Traces of powers of H for five Pauli strings on four qubits

Each site has a spin ½ with Pauli matrices X, Y, Z, and a string is a product of these. From symmetries and four moments of the spectrum, bound the lowest eigenvalue E₀ of
  (a) H = 4X₃ − Z₁X₂ + 4Y₁Y₂ + 3X₂Z₃ + 4X₃Z₄
  (b) H = X₃ + Z₁X₂ − Y₁Y₂ + X₂Z₃ + X₃Z₄
  (c) H = −3X₃ + 3Z₁X₂ + 3Y₁Y₂ − 3X₂Z₃ + X₃Z₄

Bounds are rounded outwards (lower ones down, upper ones up). Percentages come from the rounded numbers as printed.

(a) Let τ be the trace divided by 16, which picks out the constant term. Then τ(H) = 0 and τ(H²) = 16 + 1 + 16 + 9 + 16 = 58. The commuting pairs give
  2(4X₃)(−Z₁X₂) = −8Z₁X₂X₃
  2(4X₃)(4Y₁Y₂) = 32Y₁Y₂X₃
  2(4X₃)(4X₃Z₄) = 32Z₄
  2(−Z₁X₂)(4Y₁Y₂) = −8X₁Z₂
  2(−Z₁X₂)(3X₂Z₃) = −6Z₁Z₃
  2(−Z₁X₂)(4X₃Z₄) = −8Z₁X₂X₃Z₄
  2(4Y₁Y₂)(4X₃Z₄) = 32Y₁Y₂X₃Z₄
so H² = 58 − 8Z₁X₂X₃ + 32Y₁Y₂X₃ + 32Z₄ − 8X₁Z₂ − 6Z₁Z₃ − 8Z₁X₂X₃Z₄ + 32Y₁Y₂X₃Z₄. Pairing equal strings, τ(H³) = 0 and τ(H⁴) = 58² + 8² + 32² + 32² + 8² + 6² + 8² + 32² = 6664.

By Samuelson's inequality, a value taken by a fraction w of a list is within √(variance·(1/w − 1)) of its mean. With w = 1/16, E₀ ≥ −√(58·15) = −√870 ≥ −29.4958.

The string Z₂Z₃ anticommutes with every term, so −E₀ is a level of equal multiplicity, and E₀² fills at least 1/8 of the spectrum of H². For H², the variance is τ(H⁴) − τ(H²)². Here the mean is 58 and the variance is 6664 − 3364 = 3300. So E₀² ≤ 58 + √(3300·7) = 58 + 10√231, and E₀ ≥ −14.491.

The best mixed state proportional to (H − b)² has as its energy the lower root of τ(H²)x² − τ(H³)x − τ(H²)². From 58x² − 3364 = 0, E₀ ≤ −√58 ≤ −7.6157. To do better, start from the state with Z₁X₂ = Z₄ = 1, Y₁Y₂ = X₃ = −1. With c = cos θ and s = sin θ, U = exp(iθG/2) has U†PU = cP + i·sPG if P anticommutes with G. Apply U for
  G = X₂Y₃, c₁ = 40/41, s₁ = 9/41
Only products of the fixed strings have nonzero means in the starting state, so ⟨X₃⟩ = ⟨Y₁Y₂⟩ = ⟨X₃Z₄⟩ = −c₁ = −40/41, ⟨Z₁X₂⟩ = 1, ⟨X₂Z₃⟩ = −s₁ = −9/41. This gives ⟨H⟩ = 4·(−40/41) − 1 + 4·(−40/41) + 3·(−9/41) + 4·(−40/41) = −548/41 ≤ −13.3658.

Hence −14.491 ≤ E₀ ≤ −13.3658, a gap of 8.4% of the trial energy's depth below the spectrum's mean (at 0). Numerically (uncertified) E₀ ≈ −13.3693, so the lower bound has over 99% of the slack.

(b) Here τ(H²) = 1 + 1 + 1 + 1 + 1 = 5. The commuting pairs give
  2(X₃)(Z₁X₂) = 2Z₁X₂X₃
  2(X₃)(−Y₁Y₂) = −2Y₁Y₂X₃
  2(X₃)(X₃Z₄) = 2Z₄
  2(Z₁X₂)(−Y₁Y₂) = −2X₁Z₂
  2(Z₁X₂)(X₂Z₃) = 2Z₁Z₃
  2(Z₁X₂)(X₃Z₄) = 2Z₁X₂X₃Z₄
  2(−Y₁Y₂)(X₃Z₄) = −2Y₁Y₂X₃Z₄
so H² = 5 + 2Z₁X₂X₃ − 2Y₁Y₂X₃ + 2Z₄ − 2X₁Z₂ + 2Z₁Z₃ + 2Z₁X₂X₃Z₄ − 2Y₁Y₂X₃Z₄. Pairing equal strings, τ(H³) = 0 and τ(H⁴) = 5² + 2² + 2² + 2² + 2² + 2² + 2² + 2² = 53.

With w = 1/16, E₀ ≥ −√(5·15) = −5√3 ≥ −8.6603.

The string Z₂Z₃ anticommutes with every term, so E₀² fills at least 1/8 of the spectrum of H². Here the mean is 5 and the variance is 53 − 25 = 28. So E₀² ≤ 5 + √(28·7) = 19, and E₀ ≥ −√19 ≥ −4.3589.

From 5x² − 25 = 0, E₀ ≤ −√5 ≤ −2.2360. To do better, take these blocks side by side (unnormalized, with Z = 1 on ↑):
  4|↑↑↑⟩ − 3|↑↑↓⟩ − 4|↑↓↑⟩ + 3|↑↓↓⟩ − 3|↓↑↑⟩ + 4|↓↑↓⟩ − 3|↓↓↑⟩ + 4|↓↓↓⟩ on sites 1, 2 and 3, with ⟨X₃⟩ = −24/25, ⟨Y₁Y₂⟩ = 24/25, ⟨Z₁X₂⟩ = −1, ⟨X₂Z₃⟩ = −7/25
  |↑⟩ on site 4, with ⟨Z₄⟩ = 1
A term's mean is the product of its parts' means in the blocks. This gives ⟨H⟩ = −24/25 − 1 − 24/25 − 7/25 − 24/25 = −4.16.

Hence −4.3589 ≤ E₀ ≤ −4.16, a gap of 4.8% of the trial energy's depth below the spectrum's mean (at 0). Numerically E₀ ≈ −4.1623, so the lower bound has 99% of the slack.

(c) Here τ(H²) = 9 + 9 + 9 + 9 + 1 = 37. The commuting pairs give
  2(−3X₃)(3Z₁X₂) = −18Z₁X₂X₃
  2(−3X₃)(3Y₁Y₂) = −18Y₁Y₂X₃
  2(−3X₃)(X₃Z₄) = −6Z₄
  2(3Z₁X₂)(3Y₁Y₂) = 18X₁Z₂
  2(3Z₁X₂)(−3X₂Z₃) = −18Z₁Z₃
  2(3Z₁X₂)(X₃Z₄) = 6Z₁X₂X₃Z₄
  2(3Y₁Y₂)(X₃Z₄) = 6Y₁Y₂X₃Z₄
so H² = 37 − 18Z₁X₂X₃ − 18Y₁Y₂X₃ − 6Z₄ + 18X₁Z₂ − 18Z₁Z₃ + 6Z₁X₂X₃Z₄ + 6Y₁Y₂X₃Z₄. Pairing equal strings, τ(H³) = 0 and τ(H⁴) = 37² + 18² + 18² + 6² + 18² + 18² + 6² + 6² = 2773.

With w = 1/16, E₀ ≥ −√(37·15) = −√555 ≥ −23.5585.

The string Z₂Z₃ anticommutes with every term, so E₀² fills at least 1/8 of the spectrum of H². Here the mean is 37 and the variance is 2773 − 1369 = 1404. So E₀² ≤ 37 + √(1404·7) = 37 + 6√273, and E₀ ≥ −11.6678.

From 37x² − 1369 = 0, E₀ ≤ −√37 ≤ −6.0827. To do better, take these blocks side by side:
  2|↑↑↑⟩ + 3|↑↑↓⟩ − 2|↑↓↑⟩ − 3|↑↓↓⟩ + 3|↓↑↑⟩ + 2|↓↑↓⟩ + 3|↓↓↑⟩ + 2|↓↓↓⟩ on sites 1, 2 and 3, with ⟨X₃⟩ = 12/13, ⟨Y₁Y₂⟩ = −12/13, ⟨Z₁X₂⟩ = −1, ⟨X₂Z₃⟩ = 5/13
  |↓⟩ on site 4, with ⟨Z₄⟩ = −1
This gives ⟨H⟩ = −3·(12/13) + 3·(−1) + 3·(−12/13) − 3·(5/13) + (12/13)·(−1) = −138/13 ≤ −10.6153.

Hence −11.6678 ≤ E₀ ≤ −10.6153, a gap of 9.9% of the trial energy's depth below the spectrum's mean (at 0). Numerically E₀ ≈ −10.6158, so the lower bound has over 99% of the slack.